Lowest level of a polyomino of 14 squares with free, repulsive and attractive walls

· · A · · · ·
· · B C D · ·
E F G H I J K
L M N · · · ·

In the union of these 14 unit squares, a particle has the energy ∫|∇ψ|² + ∮αψ², so that ∂ψ/∂n + αψ = 0 on the boundary. Here α = −1 along the top of CD; α = 1 along the bottom of HIJK and the right of D; and α = 0 (free, or Neumann) on every other wall. Bound the lowest eigenvalue λ, in the continuum, and decide its sign. Also bound s = ∫ψ² over the wall with α = −1, for the normalized ground state.

Bounds are rounded outwards (lower ones down, upper ones up). Gaps and the bounds on s come from the printed numbers.

A constant ψ gives λ ≤ (1×5 − 1×2)/14 = 3/14. Along a straight run of squares, the energy per unit probability is at least the lowest level of an interval with the same length and end coefficients.

direction | runs | length | α at the ends | level ≥
along x | A | 1 | 0, 0 | 0
along x | BCD | 3 | 0, 1 | 0.157
along x | EFGHIJK | 7 | 0, 0 | 0
along x | LMN | 3 | 0, 0 | 0
along y | ABGN | 4 | 0, 0 | 0
along y | CH, DI | 2 | −1, 1 | −1
along y | EL, FM | 2 | 0, 0 | 0
along y | J, K | 1 | 0, 1 | 0.740

No square's two runs are cheaper than H's, so slicing gives λ ≥ −1.

From above, try a piecewise bilinear ψ with these corner values:

 ·  ·  9  8  ·  ·  ·  ·
 ·  ·  8 11 19 12  ·  ·
 3  3  5  7  7  4  1  1
 3  3  4  4  3  2  1  1
 3  3  3  3  ·  ·  ·  ·

Summed over A to N, ∫|∇ψ|² = (28 + 112 + 544 + 766 + 0 + 16 + 34 + 76 + 82 + 34 + 0 + 0 + 4 + 6)/6 = 851/3 and ∫ψ² = (2926 + 2218 + 4612 + 4348 + 324 + 514 + 916 + 1030 + 616 + 160 + 36 + 324 + 382 + 444)/36 = 9425/18. The integral of ψ² is 1424/3 where α = −1 and 274/3 where α = 1. So λ ≤ −138/725 ≤ −0.1903.

Hersch's method gives each shared edge its own number p, and adds p∫ψ² over that edge to the energy on one side and −p∫ψ² on the other, which changes nothing in total. Each square then separates into intervals with these Robin coefficients at their ends (α at walls), and λ is at least the lowest square's level. The table gives each interval's two coefficients and its ground state, with rounded constants and coordinates measured within the square, and adds up the exact levels, each rounded down.

square | x ends: ground state | y ends: ground state | level ≥
A | (0, 0): 1 | (−0.29, 0): cosh(0.566(1−y)) | −0.321
B | (0, −0.89): cosh(1.11x) | (0.72, 0.29): cos(0.947y − 0.65) | −1.228 + 0.897 = −0.331
C | (0.89, 0.05): cos(0.860x − 0.80) | (0.8, −1): cosh(1.03y + 1.0) | 0.740 − 1.067 = −0.327
D | (−0.05, 1): cos(0.822x + 0.061) | (0.98, −1): cosh(1.00y + 2.2) | 0.675 − 1.007 = −0.332
E | (0, −0.33): cosh(0.608x) | (0.04, 0): cos(0.199(1−y)) | −0.370 + 0.039 = −0.331
F | (0.33, −0.63): cosh(0.750x + 0.47) | (0.27, 0): cos(0.497(1−y)) | −0.563 + 0.247 = −0.316
G | (0.63, −0.16): cos(0.564x − 0.84) | (0.46, −0.72): cosh(0.803y + 0.65) | 0.318 − 0.645 = −0.327
H | (0.16, 0.08): cos(0.484x − 0.32) | (1, −0.8): sinh(0.751y + 0.97) | 0.233 − 0.564 = −0.331
I | (−0.08, 1): cos(0.798x + 0.10) | (1, −0.98): sinh(0.977y + 2.2) | 0.636 − 0.955 = −0.319
J | (−1, 0.8): cosh(1.03(1−x) + 1.0) | (1, 0): cos(0.860(1−y)) | −1.067 + 0.740 = −0.327
K | (−0.8, 0): cosh(1.03(1−x)) | (1, 0): cos(0.860(1−y)) | −1.066 + 0.740 = −0.326
L | (0, −0.26): cosh(0.533x) | (0, −0.04): cosh(0.201y) | −0.285 − 0.041 = −0.326
M | (0.26, −0.23): sinh(0.172x + 0.79) | (0, −0.27): cosh(0.544y) | −0.030 − 0.297 = −0.327
N | (0.23, 0): cos(0.462(1−x)) | (0, −0.46): cosh(0.735y) | 0.213 − 0.540 = −0.327

Hence λ ≥ −0.332, set by D. Subdividing tightens this. Each row below uses the optimal p on its grid for the lower bound, and Rayleigh–Ritz with piecewise biquadratic functions for the upper one. The best trial state's kinetic energy is 0.833. Graded parts grow as 1:3:5:… from both ends.

parts per side | numbers p | functions | lower | upper | gap/kinetic energy | time
1 | 17 | 79 | −0.328 | −0.284 | 5.3% | 10 ms
2 equal | 90 | 269 | −0.310 | −0.290 | 2.4% | 20 ms
4 graded | 404 | 985 | −0.2993 | −0.2938 | 0.66% | 50 ms
8 graded | 1704 | 3761 | −0.2959 | −0.2944 | 0.18% | 0.2 s
16 graded | 6992 | 14689 | −0.29489 | −0.29452 | 0.044% | 0.8 s

The attraction pulls λ below zero, which the bilinear trial state is the first to prove.

If α = −1 is changed to β, the old ground state shows that the new level is at most −0.29452 + (β + 1)s.

β | lower | upper | hence
−1.5 | −1.3168 | −1.3154 | s ≤ 2.05
−1.1 | −0.44285 | −0.44202 | s ≤ 1.49
−0.9 | −0.17769 | −0.17722 | s ≥ 1.16
−0.5 | 0.04019 | 0.04031 | s ≥ 0.669

The best biquadratic trial state has s = 1.32.